Exactly solvable pieces for the spin-1 Heisenberg model on the triangle-decorated PtS net, J = (−1, 2/3, 2/3)

Spins 1 sit on the infinite PtS net with an extra site joined to both ends of every bond. Its 3D cell has twelve sites (A1, A2, B1, B2, C1 to C8), and B1(0,−1,0) is B1 shifted by (0,−1,0) cells. Each cell's 24 bonds form three symmetry classes:
class 1, J₁ = −1: A1–B1, A1–B1(0,−1,0), A1–B2(0,0,1), A1–B2(0,−1,1), A2–B1, A2–B1(−1,0,0), A2–B2, A2–B2(−1,0,0) (original bonds, making a connected net)
class 2, J₂ = 2/3: A1–C2(0,−1,1), A1–C4, A1–C6, A1–C7, A2–C1, A2–C3, A2–C5(−1,0,0), A2–C8 (making four-arm stars)
class 3, J₃ = 2/3: B1–C1, B1–C3(1,0,0), B1–C6(0,1,0), B1–C7, B2–C2, B2–C4(0,0,−1), B2–C5, B2–C8 (making four-arm stars)
H = Σ J Sᵢ·Sⱼ counts each bond once, with ħ = 1. Bound the ground-state energy per site, e.

Decimal bounds are rounded outwards (lower ones down, upper ones up). Gaps and percentages come from the printed numbers.

Let cₖ be the mean of ⟨S·S⟩ over class k. The classes have 2/3, 2/3 and 2/3 bonds per site, so e = −(2/3)c₁ + (4/9)c₂ + (4/9)c₃. An operator inequality on a small piece, averaged over its symmetry copies, constrains c₁, c₂ and c₃ in any state. Minimizing e under such constraints gives a lower bound. A piece's sites are numbered as listed, and a sum of spins shares its letter with its quantum number.

Single bonds allow −2 ≤ c₁, c₂, c₃ ≤ 1, so e ≥ −22/9, with the optimum c = (1, −2, −2).

Stars.
(a) On the four-arm star {A1, C4, C6, C7, C2(0,−1,1)}, K = S₂+S₃+S₄+S₅ and T = S₁+K give S₁·K = (1/2)T(T+1) − (1/2)K(K+1) − 1, with minimum −5 at (K, T) = (4, 3) (next −4 at (3, 2), then −3 at (2, 1)). Its four bonds of class 2 give 4c₂ ≥ −5, which the last optimum's −8 violates.
(b) The four-arm star {B1, C1, C7, C3(1,0,0), C6(0,1,0)} has the levels of (a). Its four bonds of class 3 give 4c₃ ≥ −5, which the last optimum's −8 violates.
By c₁ ≤ 1, (a) and (b), e = (2/3)(−c₁) + (1/9)(4c₂) + (1/9)(4c₃) ≥ −2/3 − 5/9 − 5/9 = −16/9, now at c = (1, −5/4, −5/4).

Simplices gain nothing, as c = (1, −5/4, −5/4) still satisfies the one inequality kept for these pieces: c₁ + c₂ + c₃ ≥ −3, from equal weights on the triangle {A2, B1, C1}.

Complete multipartite pieces gain nothing, as c = (1, −5/4, −5/4) still satisfies the one inequality kept for these pieces: 4c₁ ≥ −6, from equal weights on the square {A1, A1(0,1,0), B1, B2(0,0,1)} (opposite corners first).

Pieces with weighted inner bonds.
(c) On the triangle {C1, A2, B1}, K = S₂+S₃ and T = S₁+K give 2S₁·K + S₂·S₃ = T(T+1) − (1/2)K(K+1) − 4, with minimum −5 at (K, T) = (1, 0) and (2, 1) (next −3 at (1, 1), then −2 at (0, 1)). Its bonds 2–3 (class 1), 1–2 (class 2) and 1–3 (class 3), counted with their weights, give c₁ + 2c₂ + 2c₃ ≥ −5, which the last optimum's −4 satisfies.
They gain nothing, as c = (1, −5/4, −5/4) still satisfies all 44 inequalities kept for these pieces. The others aren't listed here.

Trial states give upper bounds.
Put C1, C2, C3, C4, C5, C6, C7 and C8 down and A1, A2, B1 and B2 up in every cell. Then 0 of 8, 8 of 8 and 8 of 8 bonds are antiparallel, so c = (1, −1, −1) and e ≤ −14/9 < −1.5555.
On each antiparallel bond, with i up and j down, now apply exp(−2iθ SˣᵢSʸⱼ), and write s = sin θ, u = cos θ. These gates commute, and a partner of spin S shortens a site's mean spin by u^(2S). Summing 2S over a site's partners gives m = 8 (A1, A2, B1, B2) and 4 (C1, C2, C3, C4, C5, C6, C7, C8). With g = uᵐ⁻¹, a gated bond's ⟨S·S⟩ is multiplied by gᵢgⱼ + s(gᵢ + gⱼ), and any other's by u^(2S) for each partner that its ends don't share:
  c₁ = u¹²
  c₂ = −u¹⁰ − su³ − su⁷
  c₃ = −u¹⁰ − su³ − su⁷
At s = 0.1, c ≈ (0.9415, −1.1460, −1.1460) and e ≤ −1.6463.

Each row keeps the pieces above it, except in the last column. Gaps run from the exact fractions above to the −1.6463 of the gated state, relative to its magnitude.
pieces added | inequalities kept for these pieces (the strongest for each left side) | e ≥ | gap | e ≥ from these and single bonds
single bonds | 6 | −2.4445 | 48% | −2.4445
stars | 14 | −1.7778 | 8.0% | −1.7778
simplices | 1 | −1.7778 | 8.0% | −2.4445
complete multipartite pieces | 1 | −1.7778 | 8.0% | −2.4445
pieces with weighted inner bonds | 44 | −1.7778 | 8.0% | −2.0000
The last column also rests on:
  for pieces with weighted inner bonds, e = (8/9)(−c₁) + (2/9)(c₁ + 2c₂ + 2c₃) ≥ −8/9 − 10/9 = −2
Of the inequalities kept in all rows together, 55 aren't printed above, as no bound in the table needs them.

So −1.7778 ≤ e ≤ −1.6463. The gated state leaves slack 0.0585 in c₁ ≤ 1, 0.4160 in (a) and 0.4160 in (b). Multiplied by 2/3, 1/9 and 1/9, that is 30%, 35% and 35% of the gap of 0.1315. With e ≤ −1.6463, single bonds and the lettered inequalities force c₁ ≥ 0.802; −1.250 ≤ c₂ ≤ −0.954; −1.250 ≤ c₃ ≤ −0.954.